An electron in a plane with charges 6 and −1 at a separation of 0.05: from a local energy fitted at a few configurations to a proof

An electron moves in the xz plane around two fixed point charges on the z axis: A, of charge 6, at z = −0.025, and B, of charge −1, at z = 0.025. Its distances are a from A and b from B. E is the ground-state energy. In atomic units, without the constant Coulomb energy between A and B,
  H = −∇²/2 + V, with V = 1/b − 6/a.
A large variational calculation gives E ≈ −55.8714 (computed), and the continuum starts at 0. The task is to prove a lower bound without a basis set.

Use the elliptic coordinates λ = 20(a + b) and μ = 20(a − b), and let p = λ² − μ², so that λ ≥ 1, −1 ≤ μ ≤ 1 and V = 280μ/p − 200λ/p. The lowest state is unique and has no nodes, so it is a function of λ and μ. With Δ = ∇²,
  |∇λ|² = 1600(λ² − 1)/p, |∇μ|² = 1600(1 − μ²)/p, ∇λ·∇μ = 0, Δλ = 1600λ/p, Δμ = −1600μ/p.

The local energy of φ = exp(−S) is
  W = Hφ/φ = V + ΔS/2 − |∇S|²/2.
For any state ψ of this form, integration by parts gives ⟨ψ|H − W|ψ⟩ = ∫|∇ψ − ψ∇φ/φ|²/2 ≥ 0, so E ≥ inf W (Barta's inequality). Here S must be finite inside the region. It may have cusps, but no kink across a line, which would add a delta function to W. It is easy to choose the coefficients that maximize the lowest W on a sample of configurations, but that proves nothing, since the optimum tends to push W down wherever it is not sampled. So minimize W numerically to find a counterexample, a simple configuration where W is lower, add it to the sample, and optimize again. The coefficients are rounded one at a time, optimizing the rest again. Rounding can lower W a little. The final bound is a round number just below inf W, and its gap to E comes from the printed numbers. Where W can diverge, the constraint is that its leading coefficient is not negative. Limits are for ε → 0⁺.

Take S = αλ + βμ + γ/(6 − μ) + δ ln(λ), for which
  W = −800δ(λ² − 1)/(λ²p) + 800δ/p + 200(4α − 1)λ/p + 40(7 − 20β)μ/p − 800γμ/(p(6 − μ)²) + 1600γ(1 − μ²)/(p(6 − μ)³) − 800(δ/λ + α)²(λ² − 1)/p − 800(1 − μ²)(β + γ/(6 − μ)²)²/p.
The last two terms of S were picked by scanning about 35 simple ones, with constants sized from the variational wave function. That scan already optimized S over all configurations, and proved E ≥ −56.85 with
  S = 0.2665λ + 0.2747μ + 2.5/(6 − μ) + 0.012 ln(λ).
Here the coefficients are found again from a sample, and the known optimum's gap to E sets how finely to round, and when to stop.

Begin with a sample of typical configurations, drawn at random from the variational wave function and moved to the nearest points of a coarse grid:
  λ = 2, μ = −1 (on the axis, 0.025 from A): W = −800α² − 800αδ − 200δ² + 1600α/3 + 800β/3 + 800γ/147 + 200δ/3 − 680/3
  λ = 5, μ = 1 (on the axis, 0.10 from B): W = −800α² − 320αδ − 32δ² + 500α/3 − 100β/3 − 4γ/3 + 4δ/3 − 30
  λ = 3, μ = −1 (on the axis, 0.050 from A): W ≈ −110 + 300α + 100β + 2.0408γ + 11.111δ − (28.284α + 9.4281δ)²
  λ = 3, μ = −0.5 (0.063 from A): W ≈ −84.57 + 274.3α + 45.71β + 1.581γ + 10.16δ − (27.04α + 9.015δ)² − (8.281β + 0.196γ)²
  λ = 5, μ = 0.5 (0.11 from B): W ≈ −34.75 + 161.6α − 16.16β − 0.2428γ + 1.293δ − (27.85α + 5.57δ)² − (4.924β + 0.1628γ)²
  λ = 1.4, μ = −0.5 (0.023 from A): W ≈ −245.6 + 655α + 233.9β + 8.092γ + 238.7δ − (21.19α + 15.14δ)² − (18.73β + 0.4434γ)²
The last was added because the fit to the others overshot the computed E by too much.

Round 1. The best coefficients for the sample are about δ = −0.65, γ = 35, β = −0.579 and α = 0.3635, and the lowest W in it is then −41.29. That is above the computed E, so W must be lower somewhere else.
A counterexample is λ = 1, μ = 1 − ε (at B), where
  εW → 400α − 400β − 16γ + 400δ + 40.
With these coefficients that is −400, so W → −∞. Add it to the sample.

Round 2. The best coefficients for the sample are about δ = −0.21, γ = 1.88, β = 0.1534 and α = 0.3386, and the lowest W in it is then −52.60. That is above the computed E, so W must be lower somewhere else.
A counterexample is λ = 1, μ = ε − 1 (at A), where
  εW → 400α + 400β + 400γ/49 + 400δ − 240.
With these coefficients that is −110, so W → −∞. Add it to the sample.

Round 3. The best coefficients for the sample are about δ = 0.0081, γ = 2.66, β = 0.2696 and α = 0.2681, and the lowest W in it is then −56.04.
A counterexample is λ = 1.1, μ = −1 (on the axis, 0.0025 from A), where
  W ≈ −2380.95 + 4190.48α + 3809.52β + 77.7454γ + 3148.37δ − (28.2843α + 25.713δ)².
With these coefficients that is −58.84. Add it to the sample.

Round 4. The best coefficients for the sample are about δ = 0.0089, γ = 2.67, β = 0.2699 and α = 0.2678, and the lowest W in it is then −56.05.
A counterexample is λ = 1.001, μ = 1 (on the axis, 0.000025 from B), where
  W ≈ 39880.06 + 400199.9α − 399800.1β − 15992.004γ + 399001.7δ − (28.284271α + 28.256015δ)².
With these coefficients that is −61.24. Add it to the sample.

Round 5. The best coefficients for the sample are about δ = 0.0089, γ = 2.67, β = 0.2699 and α = 0.26782, and the lowest W in it is then −56.06.
A counterexample is λ = 1.02, μ = 1 (on the axis, 0.00050 from B), where
  W ≈ 1881.2 + 20198α − 19802β − 792.08γ + 19033δ − (28.284α + 27.73δ)².
With these coefficients that is −60.57. Add it to the sample.

Round 6. The best coefficients for the sample are about δ = 0.0089, γ = 2.66, β = 0.27 and α = 0.2679, and the lowest W in it is then −56.07.
A counterexample is λ = 1.1, μ = 1 (on the axis, 0.0025 from B), where
  W ≈ 285.714 + 4190.48α − 3809.52β − 152.381γ + 3148.37δ − (28.2843α + 25.713δ)².
With these coefficients that is −58.48. Add it to the sample.

Round 7. The best coefficients for the sample are about δ = 0.0088, γ = 2.63, β = 0.2705 and α = 0.2681, and the lowest W in it is then −56.09.
A counterexample is λ = 1/ε + 1, μ = 0 (far away, in the midplane), where
  W → −800α².
With these coefficients that is −57.50. Add it to the sample.

Round 8. The best coefficients for the sample are about δ = 0.017, γ = 2.63, β = 0.2744 and α = 0.26575, and the lowest W in it is then −56.50.
A counterexample is λ = 1.3, μ = 1 (on the axis, 0.0075 from B), where
  W ≈ 28.9855 + 1507.25α − 1159.42β − 46.3768γ + 686.048δ − (28.2843α + 21.7571δ)².
With these coefficients that is −61.11. Add it to the sample.

Round 9. The best coefficients for the sample are about δ = 0.017, γ = 2.49, β = 0.2764 and α = 0.26616, and the lowest W in it is then −56.67.
A counterexample is λ = 1.5, μ = 1 (on the axis, 0.013 from B), where
  W ≈ −16 + 960α − 640β − 25.6γ + 284.44δ − (28.284α + 18.856δ)².
With these coefficients that is −57.89. Add it to the sample.

Round 10. The best coefficients for the sample are about δ = 0.012, γ = 2.56, β = 0.272 and α = 0.2663, and the lowest W in it is then −56.75.
A counterexample is λ = 1.3, μ = −1 (on the axis, 0.0075 from A), where
  W ≈ −782.609 + 1507.25α + 1159.42β + 23.6616γ + 686.048δ − (28.2843α + 21.7571δ)².
With these coefficients that is −57.79. Add it to the sample.

Round 11. The best coefficients for the sample are about δ = 0.014, γ = 2.51, β = 0.274 and α = 0.26633, and the lowest W in it is then −56.75.
A counterexample is λ = 1.5, μ = −1 (on the axis, 0.013 from A), where
  W ≈ −464 + 960α + 640β + 13.061γ + 284.44δ − (28.284α + 18.856δ)².
With these coefficients that is −56.99. Add it to the sample.

Round 12. The best coefficients for the sample are about δ = 0.015, γ = 2.48, β = 0.2751 and α = 0.2663, and the lowest W in it is then −56.76.
A counterexample is λ = 1.7, μ = −0.6 (0.028 from A), where
  W ≈ −200.79 + 537.55α + 189.72β + 5.7633γ + 109.41δ − (24.446α + 14.38δ)² − (14.226β + 0.32658γ)².
With these coefficients that is −57.06. Add it to the sample.

Round 13. The best coefficients for the sample are about δ = 0.0124, γ = 2.5, β = 0.2744 and α = 0.2665, and the lowest W in it is then −56.82.
No configuration is much lower now. With S = 0.2665λ + 0.2744μ + 2.5/(6 − μ) + 0.0124 ln(λ), the inequality W ≥ −56.9, with its denominators cleared, was verified rigorously for all configurations by Bernstein subdivision. That proves E ≥ −56.9, which leaves a gap of 1.0 to the computed E. This bound is worse than the −56.85 that the scan had already proved. Without rounding, the lowest W in the sample could reach −56.79 (computed). So no coefficients can give more than about that, and the rest of the gap needs more terms.